A bulk donor with Weyl spin–orbit coupling, in a Zeeman field

In effective atomic units, H = ½p² + σ·p − 0.2σ_z − 1/r, with Pauli matrices σ. Enclose E, the lowest level with J_z = L_z + σ_z/2 = −1/2, in the 3D continuum.

Bounds are rounded outwards (lower ones down, upper ones up). Gaps and percentages come from the printed numbers.

Without the attraction, H₀ has the lowest band ½p² − √(p_x² + p_y² + (p_z − 0.2)²). At its minimum the spin lies along the field, and the energy is E₀ = −1²/2 − 0.2 = −0.7.

Absorbing the coupling into a matrix gauge field costs at most (1 + 1 + 1)/2, so the diamagnetic inequality gives E ≥ −0.5 − 1.5 − 0.2 = −2.2. Giving 0.245p² to the attraction puts its lowest level in this sector, n = 1, at −0.5/0.49. Then the band of H₀ − 0.245p² starts at −1²/1.02 − 0.2 = −301/255. Together, E ≥ −2.2009. From above, the trial function e^(−λr) with nℓ, m, spin = 1s, 0, ↓ has ⟨H⟩ = 0.5λ² − λ + 0.2, and λ = 1 gives E ≤ −0.3.

To prove E ≥ ε, show that H − ε has no negative eigenvalue. For a share t of the kinetic energy, write H − ε = [t(p² + λ²)/2 − 1/r] + W. The bracket is diagonal in the Sturmians, which are Coulomb functions with the common exponent λ and ⟨1/r⟩ = 1, here times i^ℓ. Its entries are tλn − 1, with n = radial nodes + ℓ + 1, so only the first few are negative. If W ≥ 0, then W ≥ WP(PWP)⁻¹PW for any projector P (Aronszajn), and with P on a few Sturmians that leaves a finite matrix. For one function φ, with w = ⟨s, Wφ⟩ on each Sturmian s, the determinant changes sign, so that one negative eigenvalue is lifted, if ⟨φ, Wφ⟩ + Σw²/(tλn − 1) < 0. Sturmians left out of a table have w = 0.

Take t = 0.39, λ = 1.8 and ε = −1.66. Then the band of H₀ − 0.195p² starts at −1²/1.22 − 0.2 = −311/305. That is at least ε + tλ²/2 = −1.0282, so W ≥ 0. For the single Sturmian φ with nℓ, m, spin = 1s, 0, ↓,
  Wφ = [1.098/r + 0.04 + σ·p − 0.2σ_z]φ.
The table has each operator's element between s and φ at λ = 1. By scaling, w is their sum with the weights 0.04/1.8 ≈ 0.022222, 1 and −0.2/1.8 ≈ −0.11111, plus 1.098 for s = φ.
s (nℓ, m, spin) | overlap | σ·p | σ_z | w | tλn − 1 | w²/(tλn − 1)
1s, 0, ↓ | 1 | 0 | −1 | 1.231 | −0.298 | −5.085
2s, 0, ↓ | −√2/2 | 0 | √2/2 | −0.09428 | 0.404 | 0.02200
2p, 0, ↓ | 0 | −√2/2 | 0 | −0.7071 | 0.404 | 1.238
2p, −1, ↑ | 0 | 1 | 0 | 1.000 | 0.404 | 2.475
The last column and ⟨φ, Wφ⟩ = 1.231 add up to −0.12 < 0. That lifts the bracket's only negative entry, so E ≥ −1.66.

A mixture φ = Σ c·s does better, at t = 0.31, λ = 1.8 and ε = −1.452. Then the band of H₀ − 0.155p² starts at −1²/1.38 − 0.2 = −319/345. That covers ε + tλ²/2 = −0.9498. With ⟨X⟩ for ⟨s, Xφ⟩ at λ = 1.8,
  w = ⟨s, Wφ⟩ = 1.242·n·c − 0.168⟨1⟩ + ⟨σ·p⟩ − 0.2⟨σ_z⟩.
s (nℓ, m, spin) | c | ⟨1⟩ | ⟨σ·p⟩ | ⟨σ_z⟩ | w | tλn − 1 | w²/(tλn − 1)
1s, 0, ↓ | 20 | 11.11 | −12.54 | −11.11 | 12.66 | −0.442 | −362.6
2s, 0, ↓ | 0 | −7.857 | 0 | 7.857 | −0.2514 | 0.116 | 0.54
2p, 0, ↓ | 5 | 5.5556 | −14.142 | −5.5556 | −1.544 | 0.116 | 20.55
2p, −1, ↑ | −9 | −10.00 | 20.00 | −10.00 | 1.324 | 0.116 | 15.11
3s, 0, ↓ | 0 | 0 | 7.237 | 0 | 7.237 | 0.674 | 77.71
3p, 0, ↓ | 0 | −2.7778 | 0 | 2.7778 | −0.08889 | 0.674 | 0.012
3p, −1, ↑ | 0 | 5.000 | 0 | 5.000 | −1.840 | 0.674 | 5.023
3d, 0, ↓ | 0 | 0 | 1.575 | 0 | 1.575 | 0.674 | 3.680
3d, −1, ↑ | 0 | 0 | −1.929 | 0 | −1.929 | 0.674 | 5.521
Here Σ cw = 233.6 and the last column sums to −234.5. Their total is negative, so E ≥ −1.452.

Now P takes all Sturmians with n ≤ N. The upper bound is Rayleigh–Ritz's in the same shells, with its own λ, and both are checked in interval arithmetic.
N | functions | λ | t | lower | upper | gap/binding | seconds, given λ
1 | 1 | 1.7 | 0.41 | −1.66 | −0.3 | 2.1 | 0.009
2 | 4 | 1.7 | 0.33 | −1.434 | −1.275 | 0.25 | 0.009
3 | 9 | 1.5 | 0.34 | −1.362 | −1.326 | 0.056 | 0.009
5 | 25 | 1.5 | 0.34 | −1.34104 | −1.34021 | 0.0013 | 0.01
7 | 49 | 1.5 | 0.34 | −1.3405960 | −1.3405776 | 2.9e-5 | 0.01
10 | 100 | 1.5 | 0.34 | −1.340586322 | −1.340586266 | 8.7e-8 | 0.02
The binding energy obeys 0.640586266 ≤ E₀ − E ≤ 0.640586322, and relative gaps use its lower end. The earlier lower bounds fall short of the best upper one by 134% (diamagnetic inequality), 134% (shared kinetic energy), 50% (one-function projection) and 17% (mixture).

Perturbation theory from −1/2 adds 0.2 at first order, and −1.5 (ℓ = 1) at second order. Its total, −1.800, is below the best lower bound by 72% of the binding energy.

Keeping only the lowest angular momenta, at N = 7 and the same λ, with t searched afresh:
max ℓ | its weight in ψ at N = 10 (uncertified) | lower | upper
0 | 0.5434 | −1.65 | −0.2
1 | 0.4399 | −1.355 | −1.328
2 | 0.0163 | −1.34080 | −1.34027
3 | 3.4e-4 | −1.340599 | −1.340572
4 | 5.5e-6 | −1.3405960 | −1.3405775

The best Ritz function's moments (uncertified), with the first trial's in brackets, are ⟨1/r⟩ ≈ 1.25 (1.00), ⟨r⟩ ≈ 1.15 (1.50), ⟨σ·p⟩ ≈ −1.51 (0) and ⟨σ_z⟩ ≈ −0.206 (−1.00).

Varying a factor on the coupling:
factor | E₀ | binding at least | at most
0.3 | −0.245 | 0.26461 | 0.26463
0.7 | −0.445 | 0.48301 | 0.48302
1 | −0.7 | 0.64058 | 0.64059
1.4 | −1.18 | 0.84090 | 0.84091

The sector's lowest level of H + gσ_z is concave in g, and its slope is the mean ⟨σ_z⟩. So the chords between lower bounds at ±g and E ≤ −1.340586266 enclose that mean.
g | lower at g | lower at −g | mean ≥ | ≤
0.06 | −1.356158853 | −1.331684844 | −0.26 | −0.14
0.006 | −1.341857209 | −1.339382222 | −0.212 | −0.200
0.0006 | −1.340710419 | −1.340462895 | −0.2070 | −0.2056